Four particles on a line with contact forces, of masses 3, 3, 1 and 1

In the 1D continuum (ħ = 1), four particles with masses 3, 3, 1 and 1 have
H = p₁²/6 + p₂²/6 + p₃²/2 + p₄²/2 − 6δ(x₁₂) − 4δ(x₁₃) − 3δ(x₁₄) − 4δ(x₂₃) − 3δ(x₂₄) − δ(x₃₄).
E is the bottom of the spectrum at zero total momentum, with no exchange symmetry imposed. Here xᵢⱼ = xᵢ − xⱼ.

Final and intermediate bounds are rounded outwards (lower ones down, upper ones up). Percentage gaps come from the printed bounds.

1. Pairs. If the momentum k is conjugate to a separation x, the lowest level of ak² − gδ(x) is −g²/(4a). A sum of such terms is at least the sum of their minima, and repulsions can be dropped. If each particle splits its kinetic energy equally among its pairs, they get a = 1/9, 2/9, 2/9, 2/9, 2/9, 1/3, and E ≥ −(36/(1/9) + 2·16/(2/9) + 2·9/(2/9) + 1/(1/3))/4 = −138.

2. Local energy. The kinks of ψ = exp(−(1/4)(36|x₁₂| + 12|x₁₃| + 9|x₁₄| + 12|x₂₃| + 9|x₂₄| + 2|x₃₄|)) cancel every δ. With the particles in a given order, ψ decays along each gap at a rate that sums the coefficients across it. Let Q = Σ (change of rate at a particle)²/(its mass). With rates in units of 1/4, Hψ/ψ = −(1/32)Q. Up to symmetry the orders are
1234: rates 57, 42, 20; Q = 57²/3 + 15²/3 + 22² + 20² = 2042
1243: rates 57, 42, 26; Q = 57²/3 + 15²/3 + 16² + 26² = 2090
1324: rates 57, 59, 20; Q = 57²/3 + 2² + 39²/3 + 20² = 1994
1342: rates 57, 59, 57; Q = 57²/3 + 2² + 2² + 57²/3 = 2174
1423: rates 57, 59, 26; Q = 57²/3 + 2² + 33²/3 + 26² = 2126
3124: rates 26, 59, 20; Q = 26² + 33²/3 + 39²/3 + 20² = 1946
By Barta's inequality the worst order, 1342, gives E ≥ −(1/32)·2174 = −1087/16 ≥ −67.94.

3. The same ψ as a trial state. An order's weight is its relative multiplicity (1 unless marked) over the product of its rates:
Σ weights = 1/47880 + 1/62244 + 1/67260 + 1/191691 + 1/87438 + 1/30680 ≤ 0.00010107,
Σ weights·Q = 2042/47880 + 2090/62244 + 1994/67260 + 2174/191691 + 2126/87438 + 1946/30680 ≥ 0.20495,
so E ≤ −(1/32)·0.20495/0.00010107 ≤ −63.36.

Result: −67.94 ≤ E ≤ −63.36. Relative to the trial state's total binding, 63.36, the gaps are 118% (equal shares) and 7.2% (local energy). Orders equivalent to 1342 hold 5.2% of ψ², and those equivalent to 3124, with the largest weight, hold 32.3%.

The same argument bounds each pair of fragments. Their largest Q add up to one of these values, each shown for one split:
234 and 1: 21²/3 + 7² + 14² = 392
124 and 3: 45²/3 + 45²/3 = 1350
123 and 4: 48²/3 + 24²/3 + 24² = 1536
34 and 12: 2² + 2² + 36²/3 + 36²/3 = 872
24 and 13: 9²/3 + 9² + 12²/3 + 12² = 300
So the break-up threshold is at least −(1/32)·1536 = −48, and the cluster is bound by at least 15.36.

Second case. Four particles with masses 1, 1, 3 and 3 have
H = p₁²/2 + p₂²/2 + p₃²/6 + p₄²/6 − 2δ(x₁₂) − 2δ(x₁₃) + δ(x₁₄) − 2δ(x₂₃) + δ(x₂₄) − 3δ(x₃₄).

1. Pairs. If each particle splits its kinetic energy equally among its attractive pairs, they get a = 1/2, 11/36, 11/36, 2/9, and E ≥ −(4/(1/2) + 2·4/(11/36) + 9/(2/9))/4 = −1643/88 ≥ −18.68.

2. Local energy. The kinks of ψ = exp(−(1/4)(4|x₁₂| + 6|x₁₃| − 3|x₁₄| + 6|x₂₃| − 3|x₂₄| + 18|x₃₄|)) cancel every δ. With rates in units of 1/4, Hψ/ψ = −(1/32)Q. Up to symmetry the orders are
1234: rates 7, 6, 12; Q = 7² + 1² + 6²/3 + 12²/3 = 110
1243: rates 7, 6, 30; Q = 7² + 1² + 24²/3 + 30²/3 = 542
1324: rates 7, 25, 12; Q = 7² + 18²/3 + 13² + 12²/3 = 374
1342: rates 7, 25, 7; Q = 7² + 18²/3 + 18²/3 + 7² = 314
1423: rates 7, 25, 30; Q = 7² + 18²/3 + 5² + 30²/3 = 482
3124: rates 30, 25, 12; Q = 30²/3 + 5² + 13² + 12²/3 = 542
By Barta's inequality a worst order, 1243, gives E ≥ −(1/32)·542 = −271/16 ≥ −16.94.

3. The same ψ as a trial state.
Σ weights = 1/504 + 1/1260 + 1/2100 + 1/1225 + 1/5250 + 1/9000 = 241/55125 ≤ 0.0043719,
Σ weights·Q = 110/504 + 542/1260 + 374/2100 + 314/1225 + 482/5250 + 542/9000 ≥ 1.2348,
so E ≤ −(1/32)·1.2348/0.0043719 ≤ −8.82.

Result: −16.94 ≤ E ≤ −8.82. Relative to the trial state's total binding, 8.82, the gaps are 112% (equal shares) and 92.1% (local energy). Orders equivalent to 1243 hold 18.2% of ψ², and those equivalent to 1234, with the largest weight, hold 45.4%.

The same argument bounds each pair of fragments. Their largest Q (0 for one without attraction) add up to one of these values, each shown for one split:
234 and 1: 3² + 21²/3 + 24²/3 = 348
124 and 3: 1² + 7² + 6²/3 = 62
123 and 4: 10² + 10² = 200
34 and 12: 18²/3 + 18²/3 + 4² + 4² = 248
24 and 13: 6² + 6²/3 = 48
So the break-up threshold is at least −(1/32)·348 ≥ −10.88, which is too low for −8.82 to prove binding.

Third case. Four particles with masses 3, 3, 1 and 1 have
H = p₁²/6 + p₂²/6 + p₃²/2 + p₄²/2 − 2δ(x₁₂) − 6δ(x₁₃) − 6δ(x₁₄) − 6δ(x₂₃) − 6δ(x₂₄) − 3δ(x₃₄).

1. Pairs. If each particle splits its kinetic energy equally among its pairs, they get a = 1/9, 2/9, 2/9, 2/9, 2/9, 1/3, and E ≥ −(4/(1/9) + 4·36/(2/9) + 9/(1/3))/4 = −711/4 ≥ −177.8.

2. Local energy. The kinks of ψ = exp(−(3/2)(2|x₁₂| + 3|x₁₃| + 3|x₁₄| + 3|x₂₃| + 3|x₂₄| + |x₃₄|)) cancel every δ. With rates in units of 3/2, Hψ/ψ = −(9/8)Q. Up to symmetry, with relative multiplicities marked ×, the orders are
1234 (×2): rates 8, 12, 7; Q = 8²/3 + 4²/3 + 5² + 7² = 302/3
1324 (×2): rates 8, 9, 7; Q = 8²/3 + 1² + 2²/3 + 7² = 218/3
1342: rates 8, 9, 8; Q = 8²/3 + 1² + 1² + 8²/3 = 134/3
3124: rates 7, 9, 7; Q = 7² + 2²/3 + 2²/3 + 7² = 302/3
By Barta's inequality a worst order, 1234, gives E ≥ −(9/8)·(302/3) = −453/4 ≥ −113.3.

3. The same ψ as a trial state.
Σ weights = 2/672 + 2/504 + 1/576 + 1/441 = 103/9408 ≤ 0.010949,
Σ weights·Q = (604/3)/672 + (436/3)/504 + (134/3)/576 + (302/3)/441 ≥ 0.89377,
so E ≤ −(9/8)·0.89377/0.010949 ≤ −91.8.

Result: −113.3 ≤ E ≤ −91.8. Relative to the trial state's total binding, 91.8, the gaps are 93.7% (equal shares) and 23.4% (local energy). Orders equivalent to 1234 hold 27.2% of ψ², and those equivalent to 1324, with the largest weight, hold 36.2%.

The same argument bounds each pair of fragments. Their largest Q add up to one of these values, each shown for one split:
234 and 1: 6²/3 + 2² + 4² = 32
124 and 3: 5²/3 + 1²/3 + 6² = 134/3
34 and 12: 1² + 1² + 2²/3 + 2²/3 = 14/3
24 and 13: 3²/3 + 3² + 3²/3 + 3² = 24
So the break-up threshold is at least −(9/8)·(134/3) ≥ −50.3, and the cluster is bound by at least 41.5.